The best order of 7 unequal ions on a ring

7 classical particles move on a circle of radius 1: 2 of kind A (charge q = 2), 3 of kind B (charge q = 6) and 2 of kind C (charge q = 9). A pair at chord distance r adds qq′/r. Find the order in the ground state, and enclose its energy E₀.

Bounds, including the cost of other orders, are rounded outwards (lower ones down, upper ones up), and the closest rival's energy down and its slack up. Percentages come from the printed bounds.

Clusters first. Each pair is best off diametrically opposite, which gives AA 1 × 2, AB 6 × 6, AC 4 × 9, BB 3 × 18, BC 6 × 27, CC 1 × 40.5. So E₀ ≥ 330.5. The sum of a triple's three such pair energies has the minimum (certified as below) AAB 15.816 (×3), AAC 22.265 (×2), ABB 33.750 (×6), ABC 46.755 (×12), ACC 64.564 (×2), BBB 62.354 (×1), BBC 82.851 (×6), BCC 108.713 (×3). Each pair lies in 5 triples, and dividing the total by 5 gives E₀ ≥ 374.05. The 35 clusters of 4, divided by 10, give 408.93. The 21 clusters of 5, divided by 10, give 438.48.

In a fixed cyclic order a pair's angle θ stays between 0 and 2π, and with r = 2 sin(θ/2) its energy has a second derivative of at least (1/8)qq′. Under shifts δ with Σqδ = 0, the pairs' Taylor terms ½ × (1/8)qq′(δ − δ′)² add up to (5/2)Σqδ², as Σq = 40. So trial angles with net torques G (per radian) bound their whole order by E ≥ E_trial − Σ (1/10)G²/q. Take ABBBCAC at 0, 40.3, 95.4, 151.1, 215.6, 264.2, 312.6 degrees. For each later particle, a row gives the distance, the pair energy and the torque on that particle, each calculated from the angles.
A₁ | 0.689, 17.4176, 23.734 | 1.479, 8.1122, 3.691 | 1.937, 6.196, 0.798 | 1.904, 9.4525, −1.517 | 1.484, 2.6955, −1.218 | 0.804, 22.391, −25.504
B₂ | 0.925, 38.917, 37.3 | 1.646, 21.8676, 7.543 | 1.998, 27.0227, 0.554 | 1.855, 6.4689, −1.304 | 1.386, 38.9738, −20.285
B₃ | 0.934, 38.5308, 36.463 | 1.734, 31.1456, 8.955 | 1.99, 6.0288, 0.296 | 1.896, 28.488, −4.794
B₄ | 1.067, 50.5983, 40.097 | 1.669, 7.1911, 2.375 | 1.974, 27.3557, 2.228
C₅ | 0.823, 21.8704, 24.219 | 1.498, 54.0753, 23.921
A₆ | 0.82, 21.9553, 24.426
particle | G | slack
A₁ | 0.016 | 1.3×10⁻⁵
B₂ | −0.074 | 9.1×10⁻⁵
B₃ | 0.071 | 8.4×10⁻⁵
B₄ | 0.104 | 0.00018
C₅ | −0.051 | 2.9×10⁻⁵
A₆ | −0.058 | 0.00017
C₇ | −0.008 | 7.1×10⁻⁷
The rows' pair energies sum to 66.2648 + 133.25 + 104.1932 + 85.1451 + 75.9457 + 21.9553. The minimum for ABBBCAC is therefore in [486.7535, 486.7542].

trial for ABBBCAC | lower | upper | gap/E₀
equal spacing | 457 | 494 | 7.6%
equilibrium rounded to 5° | 485.6 | 487.0 | 0.29%
equilibrium rounded to 1° | 486.61 | 486.78 | 0.035%
equilibrium rounded to 0.1° | 486.75359 | 486.75417 | 0.00012%
Measured from the final upper bound, the cluster bounds leave 32%, 23%, 16% and 9.9%.

The closest rival, ABBCABC, taken at 0, 40.4, 95.9, 160.1, 207.8, 248.5, 312.5, has the torques 0.06, −0.027, −0.118, 0.16, 0.055, −0.133, 0.002, so it can't go below its energy less its slack, 486.915 − 0.002 = 486.913. Certifying all 18 orders (up to rotation and reflection) at their equilibria, in interval arithmetic, took 0.03 s. The table has the lowest 14 and the highest two.
rank | order | spacings, each to the nearest degree | E, at least
1 | ABBBCAC | 40, 55, 56, 64, 49, 48, 47 | 486.75407
2 | ABBCABC | 40, 55, 64, 48, 41, 64, 48 | 486.915
3 | ABBCBAC | 40, 56, 65, 64, 41, 47, 47 | 486.940
4 | ABACBBC | 40, 40, 47, 64, 56, 64, 47 | 486.964
5 | ABBACBC | 40, 55, 40, 48, 65, 65, 48 | 487.000
6 | ABBCACB | 40, 55, 64, 49, 49, 64, 40 | 487.061
7 | ABCABCB | 40, 64, 48, 41, 64, 64, 40 | 487.193
8 | ABBBACC | 40, 55, 55, 40, 48, 74, 48 | 487.208
9 | AACBBBC | 27, 47, 64, 56, 56, 64, 47 | 487.259
10 | ABABCBC | 40, 39, 40, 64, 65, 65, 47 | 487.353
11 | ABBABCC | 40, 55, 39, 40, 64, 74, 48 | 487.564
12 | ABABBCC | 40, 39, 39, 55, 65, 74, 48 | 487.639
13 | AABCBBC | 26, 39, 64, 65, 56, 64, 46 | 487.670
14 | AABBCBC | 26, 39, 55, 64, 65, 65, 46 | 487.78
17 | AABCBCB | 26, 38, 64, 65, 65, 64, 38 | 488.19
18 | AABBCCB | 26, 38, 55, 65, 74, 64, 38 | 488.52
The first equilibrium's energy is at most 486.75408. So 486.75407 ≤ E₀ ≤ 486.75408, and the ground state is ABBBCAC. Any inequivalent order costs at least 0.16 more, about 0.033% of E₀.